Lehmann's and Ritz's bounds from two functions for a well between two plateaus

(a) A particle on the line has H = −d²/dx² + V with V = 20 tanh⁴x − 9 tanh x (ħ²/2m = 1). E₀ < E₁ < … are its levels. Enclose E₀ and E₁ with 2 × 2 matrices.
(b) As in (a), with V = 60 tanh⁴x − 9 tanh x.

Bounds, including those on roots, are rounded outwards (lower ones down, upper ones up). Percentage gaps come from the rounded numbers as printed.

(a) Put t = tanh x ∈ (−1, 1), so that t′ = 1 − t² and V = 20t⁴ − 9t, which tends to 29 on the left and 11 on the right.

Let E₂ mean the edge of the continuum if there is no third level. The Rosen–Morse potential V₀ = 99t²/4 − 9t has levels eₙ = 99/4 − (9/2 − n)² − (81/4)/(9/2 − n)² while 9/2 − n > 3√2/2, and a continuum from 63/4. Since
  V − V₀ + 23/3 = 20t⁴ − 99t²/4 + 23/3 = 20(t² − 99/160)² + 37/3840 ≥ 0
min–max gives E₂ ≥ 763/50 − 23/3 = 1139/150 > 15/2.

Put K = H − 15/2, and take χ₁ = φ = e^(3x/2) sech³x and χ₂ = tφ. Then Kχ₁ = (20t⁴ − 12t² − 27/4)φ and Kχ₂ = (20t⁵ − 20t³ + 3t² + 5t/4 − 3)φ. Averaging over the normalized φ², (n + 6)⟨tⁿ⁺¹⟩ = n⟨tⁿ⁻¹⟩ + 3⟨tⁿ⟩, so ⟨t⟩ = 1/2, ⟨t²⟩ = 5/14, ⟨t³⟩ = 29/112, ⟨t⁴⟩ = 23/112, ⟨t⁵⟩ = 37/224, ⟨t⁶⟩ = 31/224, ⟨t⁷⟩ = 15/128, ⟨t⁸⟩ = 13/128, ⟨t⁹⟩ = 159/1792 and ⟨t¹⁰⟩ = 141/1792. Then
  A₁₁ = (χ₁, Kχ₁) = ⟨20t⁴ − 12t² − 27/4⟩ = 115/28 − 30/7 − 27/4 = −97/14
  A₁₂ = (χ₁, Kχ₂) = ⟨20t⁵ − 20t³ + 3t² + 5t/4 − 3⟩ = 185/56 − 145/28 + 15/14 + 5/8 − 3 = −89/28
  A₂₂ = (χ₂, Kχ₂) = ⟨20t⁶ − 20t⁴ + 3t³ + 5t²/4 − 3t⟩ = 155/56 − 115/28 + 87/112 + 25/56 − 3/2 = −181/112
  B₁₁ = (Kχ₁, Kχ₁) = ⟨400t⁸ − 480t⁶ − 126t⁴ + 162t² + 729/16⟩ = 325/8 − 465/7 − 207/8 + 405/7 + 729/16 = 5795/112
  B₁₂ = (Kχ₁, Kχ₂) = ⟨400t⁹ − 640t⁷ + 60t⁶ + 130t⁵ − 96t⁴ + 120t³ + 63t²/4 − 135t/16 + 81/4⟩ = 3975/112 − 75 + 465/56 + 2405/112 − 138/7 + 435/14 + 45/8 − 135/32 + 81/4 = 745/32
  B₂₂ = (Kχ₂, Kχ₂) = ⟨400t¹⁰ − 800t⁸ + 120t⁷ + 450t⁶ − 240t⁵ − 41t⁴ + 255t³/2 − 263t²/16 − 15t/2 + 9⟩ = 3525/112 − 325/4 + 225/16 + 6975/112 − 555/14 − 943/112 + 7395/224 − 1315/224 − 15/4 + 9 = 305/28
and the overlaps are S = [[1, 1/2], [1/2, 5/14]]. A is negative definite, with determinant 35/32.

Write E = 15/2 − s. Ritz's det(A + sS) = 0 is 168s² − 1430s + 1715 = 0, with roots of at least 7.06 and 1.44. Lehmann's det(B + sA) = 0 is 10976s² − 111260s + 216675 = 0, with roots of at most 7.51 and 2.63. The latter is Ritz's method for 1/K on the vectors Kχ, and gives lower bounds on E₀ and E₁, since K has no third negative level.

So −0.01 ≤ E₀ ≤ 0.44 and 4.87 ≤ E₁ ≤ 6.06, gaps of 7.8% and 21% of the numerical spacing. The uncertified numerical values are 0.146 and 5.933.

(b) Put t = tanh x ∈ (−1, 1), so that t′ = 1 − t² and V = 60t⁴ − 9t, which tends to 69 on the left and 51 on the right.

The Rosen–Morse potential V₀ = 42t² − 9t has levels eₙ = 42 − (6 − n)² − (81/4)/(6 − n)² while 6 − n > 3√2/2, and a continuum from 33. Since
  V − V₀ + 59/8 = 60t⁴ − 42t² + 59/8 = 60(t² − 7/20)² + 1/40 ≥ 0
min–max gives E₂ ≥ 1583/64 − 59/8 = 1111/64 > 17.

Put K = H − 17, and take χ₁ = φ = e^(x/2) sech⁵x and χ₂ = tφ. Then Kχ₁ = (60t⁴ − 30t² − 4t − 49/4)φ and Kχ₂ = (60t⁵ − 42t³ − 3t² − t/4 − 1)φ. Averaging over the normalized φ², (n + 10)⟨tⁿ⁺¹⟩ = n⟨tⁿ⁻¹⟩ + ⟨tⁿ⟩, so ⟨t⟩ = 1/10, ⟨t²⟩ = 1/10, ⟨t³⟩ = 1/40, ⟨t⁴⟩ = 1/40, ⟨t⁵⟩ = 1/112, ⟨t⁶⟩ = 1/112, ⟨t⁷⟩ = 1/256, ⟨t⁸⟩ = 1/256, ⟨t⁹⟩ = 1/512 and ⟨t¹⁰⟩ = 1/512. Then
  A₁₁ = (χ₁, Kχ₁) = ⟨60t⁴ − 30t² − 4t − 49/4⟩ = 3/2 − 3 − 2/5 − 49/4 = −283/20
  A₁₂ = (χ₁, Kχ₂) = ⟨60t⁵ − 42t³ − 3t² − t/4 − 1⟩ = 15/28 − 21/20 − 3/10 − 1/40 − 1 = −103/56
  A₂₂ = (χ₂, Kχ₂) = ⟨60t⁶ − 42t⁴ − 3t³ − t²/4 − t⟩ = 15/28 − 21/20 − 3/40 − 1/40 − 1/10 = −5/7
  B₁₁ = (Kχ₁, Kχ₁) = ⟨3600t⁸ − 3600t⁶ − 480t⁵ − 570t⁴ + 240t³ + 751t² + 98t + 2401/16⟩ = 225/16 − 225/7 − 30/7 − 57/4 + 6 + 751/10 + 49/5 + 2401/16 = 57217/280
  B₁₂ = (Kχ₁, Kχ₂) = ⟨3600t⁹ − 4320t⁷ − 420t⁶ + 510t⁵ + 198t⁴ + 534t³ + 271t²/4 + 113t/16 + 49/4⟩ = 225/32 − 135/8 − 15/4 + 255/56 + 99/20 + 267/20 + 271/40 + 113/160 + 49/4 = 3247/112
  B₂₂ = (Kχ₂, Kχ₂) = ⟨3600t¹⁰ − 5040t⁸ − 360t⁷ + 1734t⁶ + 132t⁵ + 30t⁴ + 171t³/2 + 97t²/16 + t/2 + 1⟩ = 225/32 − 315/16 − 45/32 + 867/56 + 33/28 + 3/4 + 171/80 + 97/160 + 1/20 + 1 = 7999/1120
and the overlaps are S = [[1, 1/10], [1/10, 1/10]]. A is negative definite, with determinant 21087/3136.

Write E = 17 − s. Ritz's det(A + sS) = 0 is 784s² − 15344s + 58575 = 0, with roots of at least 14.373 and 5.197. Lehmann's det(B + sA) = 0 is 10650s² − 222331s + 980321 = 0, with roots of at most 14.55 and 6.327.

So 2.450 ≤ E₀ ≤ 2.627 and 10.673 ≤ E₁ ≤ 11.803, gaps of 2.0% and 13% of the numerical spacing. The uncertified numerical values are 2.5474 and 11.5020.